Choosing moments to bound the energy of a seven-site piece of the triangular lattice in the Hubbard model

The sites, with one orbital each, lie on a triangular grid:

 1   2   3       4
   5       6   7

The seven nearest-neighbour bonds are 1–2–3, 6–7, 1–5, 2–5, 3–6 and 4–7. The Hamiltonian is H = −t Σ hᵢⱼ + U Σ nᵢ↑nᵢ↓, where hᵢⱼ = Σσ (c†ᵢσ cⱼσ + h.c.) hops along a bond. Here t = 1 and U = 8, so energies are in units of t.

E₀ is the lowest energy of this finite lattice model with seven electrons. Which of 12 families of constraints raise a lower bound on it most?

Bounds are rounded outwards (lower ones down, upper ones up), and in the table of candidates, shares between 1.5% and 2% are rounded down. Unless stated otherwise, gaps and percentages come from the printed numbers.

The one-electron levels are −2.233, −1.564, −0.673, 0.365, 1, 1.272 and 1.833, so seven free electrons leave an open shell, with one in the orbital at 0.365, at a total of −8.58. With the interaction, the best determinant found gives E₀ ≤ −1.49094, and a Lanczos vector of spin 1/2 over 1225 determinants gives E₀ ≤ −2.10345. Their difference, 0.61251, serves as the correlation energy.

A ground state chosen with total Sᶻ = ½ makes the matrix ⟨A†B⟩ positive semidefinite for A, B in any list of operators, and has ⟨A†(Σnᵢ − 7)⟩ = ⟨A†(Sᶻ − ½)⟩ = 0, so the least ⟨H⟩ under these conditions is a lower bound. The first list has 1, cᵢσ, nᵢ, nᵢ↑nᵢ↓, cᵢ↑cᵢ↓, the spins Sᵢ and their adjoints. Averaging over the symmetry (1↔5) leaves 223 unknown moments, and the bound is −8.23010. No state has the optimal moments found. They make site 7 empty, single and double with probabilities p₀ = 0.000, p₁ = 1.000 and p₂ = 0.000, for which Cauchy–Schwarz limits √(⟨h₄₇⟩² + ⟨h₆₇⟩²) to √(8p₁)(√p₀ + √p₂) = 0.00, yet they have √(1.625² + 1.094²) = 1.96.

At site 2 the equations of motion are
  [c₂↑, H] = −c₁↑ − c₃↑ − c₅↑ + 8n₂↓c₂↑,
  [n₂↓c₂↑, H] = 8n₂↓c₂↑ − (n₂↓c₁↑ − S⁻₂c₁↓ + c†₁↓c₂↑c₂↓) − (n₂↓c₃↑ − S⁻₂c₃↓ + c†₃↓c₂↑c₂↓) − (n₂↓c₅↑ − S⁻₂c₅↓ + c†₅↓c₂↑c₂↓).
They suggest some of these 12 candidates, each taken together with adjoints, spin-rotated images and i ↔ j:
- Hubbard operators: nᵢ↓cᵢ↑ on the 7 sites
- hops: Σσ c†ᵢσ cⱼσ on the 7 bonds
- spin-flip hops: c†ᵢ↑cⱼ↓ on the 7 bonds
- spin-dressed electrons: Sᶻᵢcⱼ↑ + S⁻ᵢcⱼ↓ on the 7 bonds
- charge-dressed electrons: nᵢcⱼ↑ on the 7 bonds
- pair-dressed holes: c†ⱼ↓cᵢ↑cᵢ↓ on the 7 bonds
- assisted hops: Σσ (nᵢ,−σ − ½)c†ᵢσ cⱼσ on the 7 bonds
- distant spin dressings: Sᶻᵢcₖ↑ + S⁻ᵢcₖ↓ on the 5 pairs i, k two bonds apart
- distant pairs: cᵢσ cₖσ′ on the 5 pairs i, k two bonds apart
- three-site operators: the spin-½ parts of c†cc, one factor per site, on the 6 connected triples
- three-site density matrices: ρ ⪰ 0 on the 6 connected triples
- stationarity conditions: ⟨[H, A†B]⟩ = 0, true of any eigenstate, for A and B of the form cᵢ↑ or nᵢ↓cᵢ↑

Each round tries every candidate left. The table gives the share of the remaining gap that it closes, and the best is kept. A row ends when its family is kept. We stop after six rounds. Figures for sets whose bounds aren't printed use unrounded values.

candidate | round 1 | round 2 | round 3 | round 4 | round 5 | round 6
Hubbard operators | 88% | 18% | 2% | 1% | 11%
hops | 76% | 54%
spin-flip hops | 6% | 1% | 1.8% | 1% | 1% | 1%
spin-dressed electrons | <0.1% | 17% | 6% | 3% | 8% | 18%
charge-dressed electrons | 80% | 10% | 0% | 0% | 0% | 1%
pair-dressed holes | 66% | <0.1% | 0% | 0% | 0% | 1.5%
assisted hops | 80% | 52% | 47%
distant spin dressings | 0% | 1% | 0.1% | 0% | 0% | 3%
distant pairs | 3% | <0.1% | 0% | 0% | 0% | 0%
three-site operators | 0% | 0% | 0.4% | 0% | 0% | 1%
three-site density matrices | 96%
stationarity conditions | 0% | 28% | 30% | 9%

round | added | moments | largest block | seconds for the kept set | E₀ ≥ | gap/correlation energy
1 | three-site density matrices | 1037 | 17 | 2.0 | −2.35268 | 41%
2 | hops | 1101 | 28 | 1.6 | −2.21827 | 19%
3 | assisted hops | 1313 | 50 | 2.0 | −2.16439 | 9.9%
4 | stationarity conditions | 1385 | 50 | 2.6 | −2.15862 | 9.0%
5 | Hubbard operators | 1407 | 50 | 2.6 | −2.15230 | 8.0%
6 | spin-dressed electrons | 1583 | 50 | 3.6 | −2.14353 | 6.5%

The stationarity conditions work together with the three-site density matrices: they raise the bound by under 0.001 in round 1, but by 0.071 in round 2. Once the three-site density matrices are in, the gain from Hubbard operators falls from 5.410 to 0.044. Leaving one family out of the final set multiplies its gap by 4.4 (three-site density matrices), 1.26 (hops), 1.16 (assisted hops), 1.29 (stationarity conditions), 1.27 (Hubbard operators) and 1.22 (spin-dressed electrons).

Here are some uncertified moments of the optima found, beside the symmetry-averaged trial state's.

moment | round 1 | round 2 | round 6 | trial state
⟨n₁⟩ | 1.003 | 0.999 | 0.996 | 0.990
⟨n₂⟩ | 0.989 | 0.997 | 1.005 | 1.015
⟨n₃⟩ | 1.005 | 1.003 | 1.002 | 1.004
⟨n₄⟩ | 1.001 | 1.002 | 1.000 | 1.000
⟨n₆⟩ | 1.001 | 1.000 | 1.000 | 1.000
⟨n₇⟩ | 1.000 | 1.001 | 1.000 | 1.000
⟨n₁↑n₁↓⟩ | 0.033 | 0.030 | 0.028 | 0.029
⟨n₂↑n₂↓⟩ | 0.045 | 0.044 | 0.044 | 0.044
⟨n₃↑n₃↓⟩ | 0.047 | 0.041 | 0.040 | 0.042
⟨n₄↑n₄↓⟩ | 0.026 | 0.024 | 0.021 | 0.023
⟨n₆↑n₆↓⟩ | 0.041 | 0.040 | 0.037 | 0.034
⟨n₇↑n₇↓⟩ | 0.044 | 0.044 | 0.039 | 0.038
⟨h₁₂⟩ | 0.658 | 0.483 | 0.376 | 0.243
⟨h₁₅⟩ | 0.246 | 0.468 | 0.632 | 0.896
⟨h₂₃⟩ | 0.804 | 0.725 | 0.698 | 0.748
⟨h₃₆⟩ | 0.695 | 0.688 | 0.633 | 0.567
⟨h₄₇⟩ | 0.725 | 0.696 | 0.703 | 0.743
⟨h₆₇⟩ | 0.721 | 0.702 | 0.630 | 0.567
⟨S₁·S₂⟩ | −0.342 | −0.229 | −0.139 | −0.001
⟨S₁·S₅⟩ | 0.017 | −0.225 | −0.410 | −0.688
⟨S₂·S₃⟩ | −0.469 | −0.454 | −0.477 | −0.520
⟨S₃·S₆⟩ | −0.407 | −0.428 | −0.420 | −0.342
⟨S₄·S₇⟩ | −0.463 | −0.463 | −0.496 | −0.537
⟨S₆·S₇⟩ | −0.433 | −0.438 | −0.412 | −0.343

With the multipliers checked in interval arithmetic, the families kept give −2.14353 ≤ E₀ ≤ −2.10345. For other values of U, here is the bracket with the first list and Hubbard operators, and the share of it that one more family closes.

U | −8 | −2 | 1 | 2 | 4 | 16
E₀ ≤ | −27.867 | −12.518 | −6.940 | −5.575 | −3.725 | −1.092
E₀ ≥ | −28.982 | −12.798 | −7.033 | −5.904 | −4.434 | −1.550
hops | 0% | 0% | 0% | 6% | 4% | 1%
spin-flip hops | 3% | 11% | 0.1% | 0% | 0% | 0%
spin-dressed electrons | 31% | 38% | 69% | 72% | 71% | 73%
charge-dressed electrons | 42% | 52% | 51% | 34% | 24% | 12%
pair-dressed holes | 40% | 44% | 33% | 23% | 17% | 7%
assisted hops | 23% | 3% | 2% | 9% | 18% | 27%
distant spin dressings | 10% | 16% | 22% | 19% | 14% | 5%
distant pairs | 0% | 0% | 0% | 0% | 0% | 0%
three-site operators | 6% | 25% | 26% | 21% | 13% | 3%
three-site density matrices | 84% | 76% | 70% | 70% | 66% | 77%
stationarity conditions | 2% | 1% | 1% | 1% | 0.4% | 1%